Checking a proposed bound for a multi-spin Ising model in a transverse field on two triangles that share a side

Each site has a spin ½ with Pauli matrices X, Y, Z, and a string is a product of these. A bound on the lowest eigenvalue E₀ is claimed by adding the numbered lines. Is the proof sound, and is the claim true?
  (a) H = −Z₁Z₂Z₃ − 3Z₂Z₃Z₄ − X₁ − 3X₂ − 3X₃ − X₄
    (1) −X₁ ≥ −1
    (2) −3X₂ − Z₁Z₂Z₃ ≥ −√10, as these anticommute
    (3) −3X₃ − 3Z₂Z₃Z₄ ≥ −3√2, as these anticommute
    (4) −X₄ ≥ −1
    Claim: E₀ ≥ −2 − 3√2 − √10
  (b) H = 3Z₁Z₂Z₃ + 3Z₂Z₃Z₄ − 5X₁ − 5X₂ − 5X₃ − 5X₄
    (1) −5X₂ ≥ −5
    (2) −5X₁ − 5X₃ + 3Z₁Z₂Z₃ ≥ −√59, as these anticommute
    (3) −5X₄ + 3Z₂Z₃Z₄ ≥ −√34, as these anticommute
    Claim: E₀ ≥ −5 − √34 − √59
  (c) H = 2Z₁Z₂Z₃ + 2Z₂Z₃Z₄ − X₁ − 5X₂ − 5X₃ − X₄
    (1) −X₁ ≥ −1
    (2) −5X₂ − 5X₃ + 2Z₁Z₂Z₃ ≥ −3√6, as these anticommute
    (3) 2Z₂Z₃Z₄ ≥ −2
    (4) −X₄ ≥ −1
    Claim: E₀ ≥ −4 − 3√6

Proved bounds are rounded outwards (lower ones down, upper ones up). Percentages come from the rounded numbers as printed.

(a) Line by line:
(1) (−X₁)² = 1, so the minimum is −1.
(2) (−3X₂ − Z₁Z₂Z₃)² = 10, so the minimum is −√10.
(3) (−3X₃ − 3Z₂Z₃Z₄)² = 18, so the minimum is −3√2.
(4) (−X₄)² = 1, so the minimum is −1.
The left sides add up to H. So the proof is sound, and E₀ ≥ −2 − 3√2 − √10 ≥ −9.4050.

For an upper bound, take these blocks side by side (unnormalized, with Z = 1 on ↑):
  |↑⟩ + |↓⟩ on site 1, with ⟨X₁⟩ = 1, ⟨Z₁⟩ = 0
  3|↑↑↑⟩ + 2|↑↑↓⟩ + 2|↑↓↑⟩ + 3|↑↓↓⟩ + 2|↓↑↑⟩ + 3|↓↑↓⟩ + 3|↓↓↑⟩ + 2|↓↓↓⟩ on sites 2, 3 and 4, with ⟨X₂⟩ = ⟨X₃⟩ = ⟨X₄⟩ = 12/13, ⟨Z₂Z₃⟩ = 0, ⟨Z₂Z₃Z₄⟩ = 5/13
A term's mean is the product of its parts' means in the blocks. This gives ⟨H⟩ = −3·(5/13) − 1 − 3·(12/13) − 3·(12/13) − 12/13 = −112/13 ≤ −8.6153.

Hence −9.4050 ≤ E₀ ≤ −8.6153, a gap of 9.2% of the trial energy's depth below the spectrum's mean (at 0). Numerically (uncertified) E₀ ≈ −8.7204, so the lower bound has 87% of the slack.

(b) Line by line:
(1) (−5X₂)² = 25, so the minimum is −5.
(2) X₁ and X₃ commute, and leave the cross term 2(−5X₁)(−5X₃) = 50X₁X₃. The square is 59 + 50X₁X₃, so the minimum is −√109, not −√59.
(3) (−5X₄ + 3Z₂Z₃Z₄)² = 34, so the minimum is −√34.
The left sides add up to H. With line (2) corrected, the argument proves only E₀ ≥ −5 − √109 − √34 = −5 − √34 − √109 ≥ −21.2713, against the claimed −5 − √34 − √59 ≈ −18.5121.

For an upper bound, start from the state with X₁ = X₂ = X₃ = X₄ = 1. With c = cos θ and s = sin θ, U = exp(iθG/2) has U†PU = cP + i·sPG if P anticommutes with G. Apply U in turn for
  G = Z₂Z₃Y₄, c₁ = 40/41, s₁ = −9/41
  G = Y₁Z₂Z₃, c₂ = 40/41, s₂ = −9/41
Only products of the fixed strings have nonzero means in the starting state, so ⟨Z₁Z₂Z₃⟩ = s₂ = −9/41, ⟨Z₂Z₃Z₄⟩ = s₁ = −9/41, ⟨X₁⟩ = c₂ = 40/41, ⟨X₂⟩ = ⟨X₃⟩ = c₁c₂ = 1600/1681, ⟨X₄⟩ = c₁ = 40/41. This gives ⟨H⟩ = 3·(−9/41) + 3·(−9/41) − 5·(40/41) − 5·(1600/1681) − 5·(1600/1681) − 5·(40/41) ≤ −20.5913. That is below the claimed bound, so the claim is false.

Hence −21.2713 ≤ E₀ ≤ −20.5913, a gap of 3.3% of the trial energy's depth below the spectrum's mean (at 0). Numerically E₀ ≈ −20.6054, so the lower bound has 98% of the slack.

(c) Line by line:
(1) (−X₁)² = 1, so the minimum is −1.
(2) X₂ and X₃ commute, and leave the cross term 2(−5X₂)(−5X₃) = 50X₂X₃. The square is 54 + 50X₂X₃, so the minimum is −2√26, not −3√6.
(3) (2Z₂Z₃Z₄)² = 4, so the minimum is −2.
(4) (−X₄)² = 1, so the minimum is −1.
The left sides add up to H. With line (2) corrected, the argument proves only E₀ ≥ −1 − 2√26 − 2 − 1 = −4 − 2√26 ≥ −14.1981, against the claimed −4 − 3√6 ≈ −11.3485.

For an upper bound, start from the state with X₁ = X₂ = X₃ = X₄ = 1. Apply U in turn for
  G = Z₂Z₃Y₄, c₁ = 40/41, s₁ = −9/41
  G = Y₁Z₂Z₃, c₂ = 40/41, s₂ = −9/41
Then ⟨Z₁Z₂Z₃⟩ = s₂ = −9/41, ⟨Z₂Z₃Z₄⟩ = s₁ = −9/41, ⟨X₁⟩ = c₂ = 40/41, ⟨X₂⟩ = ⟨X₃⟩ = c₁c₂ = 1600/1681, ⟨X₄⟩ = c₁ = 40/41. This gives ⟨H⟩ = 2·(−9/41) + 2·(−9/41) − 40/41 − 5·(1600/1681) − 5·(1600/1681) − 40/41 ≤ −12.3474. That is below the claimed bound, so the claim is false.

Hence −14.1981 ≤ E₀ ≤ −12.3474, a gap of 15% of the trial energy's depth below the spectrum's mean (at 0). Numerically E₀ ≈ −12.3890, so the lower bound has 98% of the slack.